Onsager's lower bound for W¹⁰⁺

The tungsten ion W¹⁰⁺ has 64 electrons and a fixed nucleus, with H = Σᵢ(−½∇ᵢ² − 74/rᵢ) + W (continuum, nonrelativistic, atomic units), where W sums 1/rᵢⱼ over 2016 pairs. Bound its lowest energy E by replacing W with a one-electron potential.

Bounds are rounded outwards (lower ones down, upper ones up). Gaps and percentages come from the printed numbers.

The Hartree–Fock determinant [Kr] 4d¹⁰ 4f¹⁴ 5s² 5p² ³P gives E ≤ −15258. Its repulsion, 5442, is a spherical Hartree energy of 5740 less X = 298 for exchange and self-interaction. Dropping W leaves hydrogenic shells with 2, 8, 18, 32 and 4 electrons, so E ≥ −74²(2/2 + 8/8 + 18/18 + 32/32 + 4/50) ≥ −22343.

Smear each electron into a unit cloud ∝ exp(−|x − xᵢ|²/s²). By Newton's theorem two clouds repel by at most 1/rᵢⱼ, and the 64 clouds minus any screening charge σ have positive Coulomb energy, a square that we drop. If σ is a sum of Gaussians with charges q and radii a,

W ≥ Σᵢu(rᵢ) − D,  u(r) = Σq erf(r/√(a² + s²))/r − 1/(√(2π)s),  D = ΣΣqq′/√(π(a² + a′²)).

The electrons are now independent, so E is at least the sum of the 64 lowest levels of −½∇² − 74/r + u, less D. One Gaussian, with q = 51.2, a = 0.22 and s = 0.063, makes u = 51.2 erf(r/√0.052369)/r − 1/(0.063√(2π)) and D = 51.2²/(0.22√(2π)) ≤ 4753.66. Sturm counts bound the levels from below, per electron: 1s² −2492.76, 2s² −450.07, 2p⁶ −446.84, 3s² −108.94, 3p⁶ −103.76, 3d¹⁰ −92.31, 4s² −40.76, 4p⁶ −37.92, 4d¹⁰ −32.06, 5s² −24.61, 4f¹⁴ −23.47, 5p² −23.42, so E ≥ −11384.52 − 4753.66 ≥ −16139.

Mean radii run from 0.020 to 1.2, so let each electron take, at each r, the allowed s that makes u largest. Each row refits the parameters (the first four rows start from the later ones), and its gap is measured from −15258.

Gaussians in σ | total charge | allowed widths | E ≥ | gap | gap/X | seconds
1 | 51.2 | 0.063 | −16139 | 881 | 2.96 | 1
4 | 64 | 0.051 | −15832 | 574 | 1.93 | 0.5
4 | 63.9 | 0.031, 0.1 | −15641 | 383 | 1.29 | 0.7
5 | 64.1 | 0.024, 0.054, 0.14 | −15592 | 334 | 1.12 | 0.8
1 | 50 | all | −15967 | 709 | 2.38 | 0.3
2 | 61 | all | −15584 | 326 | 1.09 | 0.4
3 | 62.6 | all | −15550 | 292 | 0.980 | 1
4 | 63 | all | −15547 | 289 | 0.970 | 2
5 | 64 | all | −15546 | 288 | 0.966 | 2

Of the first row's gap, more Gaussians alone remove 35%, free widths alone 20%, and both 67%.

With the single width 0.051, (q, a) = (6.1, 0.063), (16.8, 0.14), (30, 0.4), (11.1, 0.84) gives D ≤ 5342.81 and, per electron, the lower bounds 1s² −2438.21, 2s² −417.75, 2p⁶ −408.94, 3s² −103.72, 3p⁶ −97.17, 3d¹⁰ −82.29, 4s² −31.03, 4p⁶ −28.08, 4d¹⁰ −22.13, 5s² −15.18, 4f¹⁴ −14.23, 5p² −14.21, so E ≥ −10488.76 − 5342.81 ≥ −15832.

The last row's (q, a) = (1.5, 0.019), (5.5, 0.053), (15.6, 0.14), (31.3, 0.39), (10.1, 0.81) gives D ≤ 5690.05 (the unrounded sum of self-energies near 47.2, 228, 693, 1002, 50.2 and cross terms near 165, 187, 136, 21.1, 647, 494, 77.2, 1330, 216, 397). At a few radii, with one term for each Gaussian and the smeared electron's self-energy last, adding the terms as rounded:

r | best s | u(r) | screened charge 74 − ru
0.01 | 0.014 | 68 + 112 + 125 + 90 + 14 − 28 = 381 | 70.2
0.03 | 0.019 | 44 + 101 + 123 + 90 + 14 − 21 = 351 | 63.5
0.1 | 0.040 | 15.0 + 53.2 + 104.3 + 88.2 + 14.0 − 10.0 = 264.7 | 47.5
0.3 | 0.094 | 5.0 + 18.3 + 51.4 + 74.1 + 13.4 − 4.2 = 158.0 | 26.6
1 | 0.33 | 1.50 + 5.50 + 15.60 + 31.12 + 9.03 − 1.21 = 61.54 | 12.5
3 | 1.3 | 0.50 + 1.83 + 5.19 + 10.41 + 3.35 − 0.31 = 20.97 | 11.1

Its lowest levels, beside those of the bare nucleus:

subshell | electrons | −74²/2n² | level ≥ | running sum
1s | 2 | −2738 | −2372.60 | −4745.20
2s | 2 | −685 | −399.13 | −5543.46
2p | 6 | −685 | −384.34 | −7849.50
3s | 2 | −304 | −97.22 | −8043.94
3p | 6 | −304 | −90.08 | −8584.42
3d | 10 | −304 | −76.41 | −9348.52
4s | 2 | −171 | −25.29 | −9399.10
4p | 6 | −171 | −22.23 | −9532.48
4d | 10 | −171 | −16.52 | −9697.68
4f | 14 | −171 | −8.90 | −9822.28
5s | 2 | −110 | −8.71 | −9839.70
5p | 2 | −110 | −7.65 | −9855.00

So E ≥ −9855.00 − 5690.05 ≥ −15546, and the gap of 288 is 1.9% of the upper bound's size and 5.3% of the repulsion. Deleting each Gaussian in turn, without refitting, costs 48, 310, 1040, 1252 and 55.

Evaluating each step in the determinant splits the gap (uncertified):

source | first row | last row
smearing | 361 | 124
square: clouds about their spherical mean | 220 | 159
square: that mean minus σ | 242 | 1
the rest: orbital relaxation, mesh and rounding | 58 | 4

The hole energy, u minus the potential of σ, stands in for exchange. Per electron:

orbital | ⟨r⟩ | s there | exchange | hole energy | ratio
1s | 0.020 | 0.016 | −25.9 | −39.3 | 1.5
2s | 0.086 | 0.036 | −10.6 | −18.4 | 1.7
2p | 0.073 | 0.032 | −10.5 | −20.5 | 2.0
3s | 0.22 | 0.071 | −5.27 | −9.60 | 1.8
3p | 0.21 | 0.069 | −5.13 | −10.1 | 2.0
3d | 0.18 | 0.061 | −4.95 | −10.6 | 2.1
4s | 0.49 | 0.14 | −2.73 | −4.93 | 1.8
4p | 0.50 | 0.14 | −2.56 | −4.91 | 1.9
4d | 0.51 | 0.15 | −2.27 | −4.73 | 2.1
4f | 0.56 | 0.16 | −1.76 | −4.19 | 2.4
5s | 1.1 | 0.38 | −0.748 | −1.92 | 2.6
5p | 1.2 | 0.42 | −0.732 | −1.79 | 2.4

Summed over the determinant's electrons, hole energies overshoot exchange by 27, 76, 95, 77 and 4.5 in shells n = 1, 2, 3, 4 and 5. The gap is 40 times the 5p orbital's binding energy, 7.21, far too coarse for ionization energies.